Ground-state bootstrap of coupled anharmonic modes

On the whole of ℝ², with ħ = 1, H = ½(p_x² + p_y²) + V and
  V = 0.5x² + 0.25x⁴ + 2y² + 0.5y⁴ + 0.5xy.
Bound the ground energy E₀ on both sides.

Bounds, including derived ones, are rounded outwards (lower ones down, upper ones up). Widths, growth factors and percentages come from the printed numbers, and keep two significant digits.

The ground state is invariant under (x, y) → (−x, −y). The partial derivatives of V are
  V_x = x³ + x + 0.5y
  V_y = 2y³ + 0.5x + 4y
Stationarity, ⟨[H, O]⟩ = 0, gives
  O = xp_x: ⟨p_x²⟩ = ⟨x⁴⟩ + ⟨x²⟩ + 0.5⟨xy⟩
  O = yp_y: ⟨p_y²⟩ = 2⟨y⁴⟩ + 0.5⟨xy⟩ + 4⟨y²⟩
  O = xp_y − yp_x: −⟨x³y⟩ + 2⟨xy³⟩ + 0.5⟨x²⟩ + 3⟨xy⟩ − 0.5⟨y²⟩ = 0
So E₀ = ⟨ε⟩, with ε = 0.75x⁴ + 1.5y⁴ + x² + xy + 4y².

Every state has ⟨O†O⟩ ≥ 0, and the ground state also has ⟨O†[H, O]⟩ ≥ 0, as O cannot lower its energy. For O = ∂_x + W, with a polynomial W, these are ⟨P⟩ ≥ 0 and ⟨N⟩ ≥ 0, where
  P = xV_x + W² − W_x, N = ½V_xx − 2WV_x + 0.5|∇W|², and likewise in the other variables.

From below:
  O = ∂_x + 1.2x + 0.15y: P₁ = x⁴ + 2.44x² + 0.86xy + 0.0225y² − 1.2
  O = ∂_y + 0.15x + 2.1y: P₂ = 2y⁴ + 0.0225x² + 1.13xy + 8.41y² − 2.1
  ε − 0.5P₁ − 0.5P₂ = 0.25x⁴ + 0.5y⁴ − 0.23125x² + 0.005xy − 0.21625y² + 1.65
This equals 1.567 + vᵀGv, where the positive pivots of G's Gaussian elimination show that it is a sum of squares:
  v = (y², xy, x², 1), G = [0.5, 0, −0.01, −0.108125; 0, 0.02, 0, 0.0025; −0.01, 0, 0.25, −0.115625; −0.108125, 0.0025, −0.115625, 0.083], pivots ≈ 0.50, 0.020, 0.25, 0.0038
Hence E₀ ≥ 1.567.

From above:
  O = ∂_x + 1.6x: N₃ = −3.2x⁴ − 1.7x² − 1.6xy + 1.78
  O = ∂_y + 2.4y: N₄ = −9.6y⁴ − 2.4xy − 16.2y² + 4.88
  −ε − 0.34N₃ − 0.23N₄ = 0.338x⁴ + 0.708y⁴ − 0.422x² + 0.096xy − 0.274y² − 1.7276
This equals −1.93 + vᵀGv:
  v = (y², xy, x², 1), G = [0.708, 0, −0.06, −0.137; 0, 0.12, 0, 0.048; −0.06, 0, 0.338, −0.211; −0.137, 0.048, −0.211, 0.2024], pivots ≈ 0.71, 0.12, 0.33, 0.0078
Hence E₀ ≤ 1.93.

Give weight 1 to x and y and weight 2 to each momentum. Both conditions, for all O up to a total weight, and stationarity, for products of two such O, form a semidefinite program in the moments. Its least and greatest ⟨H⟩ bound E₀, and its duals are checked exactly. The width between the bounds is relative to the zero-point energy, E₀ − min V ≈ 1.70.

constraints | free moments | lower | upper | width | seconds
⟨V⟩ with position moments only | 8 | −0.0001 | none | — | 0.02
weight 2, without ⟨O†[H, O]⟩ ≥ 0 | 7 | 1.57 | none | — | 0.02
weight 2 (8 operators) | 7 | 1.57 | 1.88 | 0.18 | 0.05
weight 3 (16 operators) | 15 | 1.69467 | 1.7018 | 0.0042 | 0.07
weight 4 (30 operators) | 24 | 1.6950743 | 1.695124 | 2.9×10⁻⁵ | 0.2
weight 5 (50 operators) | 39 | 1.69507538 | 1.69507542 | 2.4×10⁻⁸ | 0.7

Trial states give E₀ ≤ 1.7004 (Hartree product) and E₀ ≤ 1.69507540 (44 oscillator states a variable). The bootstrap's upper bound passes the first at weight 4.

With constraints left out at weight 3, each bound's distance from the opposite end of the best interval, [1.69507538, 1.69507540], grows by the factor in brackets:

restriction | lower | upper
momenta appear in no product | 1.6933 (×4.4) | 1.87 (×26)
no O above weight 2 mixes variables | 1.69460 (×1.2) | 1.7021 (×1.0)
⟨O†O⟩ only without momenta | 0.97 (×1800) | 1.87 (×26)
⟨O†O⟩ only to weight 2 | 1.57 (×310) | 1.88 (×27)
no O of weight 3 acts on x | 1.624 (×180) | 1.82 (×19)

The same constraints bound other means. The further columns are uncertified.

mean of | certified at weight 3 | a loose optimum at weight 2, without ⟨O†[H, O]⟩ ≥ 0 | Hartree product state
x² | [0.3521, 0.3591] | 0.43 | 0.35
y² | [0.2185, 0.2198] | 0.24 | 0.22
xy | [−0.0219, −0.0201] | −0.031 | 0 within 10⁻⁴
x⁴ | [0.358, 0.373] | 0.18 | 0.35
p_x² | [0.7070, 0.7149] | 0.59 | 0.71

O = x − 0.14y − 0.05x³ + 0.01x²y has zero mean, ⟨O[H, O]⟩ ≤ 0.4604 and ⟨O²⟩ ≥ 0.325, so E₁ − E₀ ≤ 1.417 (diagonalization gives 1.381). A Gaussian with variances 0.35 and 0.22 gives E₀ ≤ 1.70480, above the best upper bound by 0.57% of the zero-point energy. The harmonic approximation min V + ½Σω, with min V ≈ 0 and ω ≈ 0.96, 2.02, gives 1.49, which is provably too low.